Proving the ground-state spin of a seven-site cluster with 15 bonds as the repulsion varies

The seven sites have one orbital each, and the 15 bonds are 1–2–3–4–5, 6–7, 1–4, 1–6, 1–7, 2–5, 2–6, 2–7, 3–6, 3–7, 4–6 and 4–7. The Hamiltonian is H = −t Σ hᵢⱼ + U Σ nᵢ↑nᵢ↓, where hᵢⱼ = Σσ (c†ᵢσ cⱼσ + h.c.) hops along a bond. Here t = 1, so energies are in units of t.

E(S) is the finite model's lowest energy with six electrons and total spin S. Which spin is lowest at each point of 3 ≤ U ≤ 8?

Lower bounds are rounded down, intervals where the spin is proved are rounded inwards, and those that contain a crossing outwards. Percentages come from the printed intervals.

The one-electron levels are −4.509, −0.476, 0 (twice), 1, 1.495 and 2.491, so six free electrons leave an open shell, with two in the two orbitals at 0. Values on a grid prove nothing in between, but each E is a minimum of functions linear in U, and so is concave. It therefore lies above the chord through any two lower bounds, between their points, and below the straight line ⟨H(U)⟩ of any one trial state, whose slope is that state's number of doubly occupied sites. The lower bounds below come from verified Cholesky factorizations (the numbers of multiplets are 490 for S = 0 and 588 for S = 1; 1.2 s in all), and the lines from the lowest state at each point, rounded upwards.

U | E(0) ≥ | line above E(0) | E(1) ≥ | line above E(1) | other spins ≥
3 | −7.0948 | −9.1248 + 0.6767U | −7.0401 | −9.1809 + 0.7137U | −6.6643
4 | −6.4969 | −8.6021 + 0.5264U | −6.4047 | −8.6546 + 0.5626U | −6.1999
4.92 | −6.0621 | −8.1481 + 0.4241U | −6.0585 | −7.5949 + 0.3124U | −5.8361
5 | −6.0285 | −8.1108 + 0.4165U | −6.0337 | −7.574 + 0.3081U | −5.8072
6 | −5.6899 | −7.261 + 0.2619U | −5.7501 | −7.3141 + 0.2607U | −5.4789
8 | −5.2394 | −6.7843 + 0.1932U | −5.3038 | −6.8261 + 0.1904U | −4.9792

The lines above E(1) from U = 6 and 8 meet at U ≈ 6.9417, at a height of −5.5044. The nearest rival chord, under E(0), is at −5.4778 there and clears both ends too, so S = 1 on that whole interval. Between U = 4 and 3, the chord under E(1) minus the line −8.6021 + 0.5264U above E(0) goes from 0.0918 to −0.0172, which gives S = 0 from 4 down to 3.158. Between U = 5 and 4.92, the chord under E(0) minus the line −7.574 + 0.3081U above E(1) goes from 0.0050 to −0.003952, which gives S = 1 from 5 down to 4.956. The points were chosen one at a time, each near the middle of a long stretch that was still open. Using every interval's chords and the lines from its two ends, they decide this much:

point added | proved | share of the range left open
3 and 8 | S = 0 on (3, 3.16); S = 1 on (7.65, 8) | 90%
6 | S = 0 on (3, 3.22); S = 1 on (5.72, 8) | 50%
4 | S = 0 on (3, 4.46); S = 1 on (5.58, 8) | 22%
5 | S = 0 on (3, 4.88); S = 1 on (4.97, 8) | 1.8%
4.92 | S = 0 on (3, 4.949); S = 1 on (4.956, 8) | 0.14%

The singlet and the triplet cross somewhere in 4.949 ≤ U ≤ 4.956. At U = 4.92 their lines' slopes are 0.4241 and 0.3124, so raising U favours the triplet.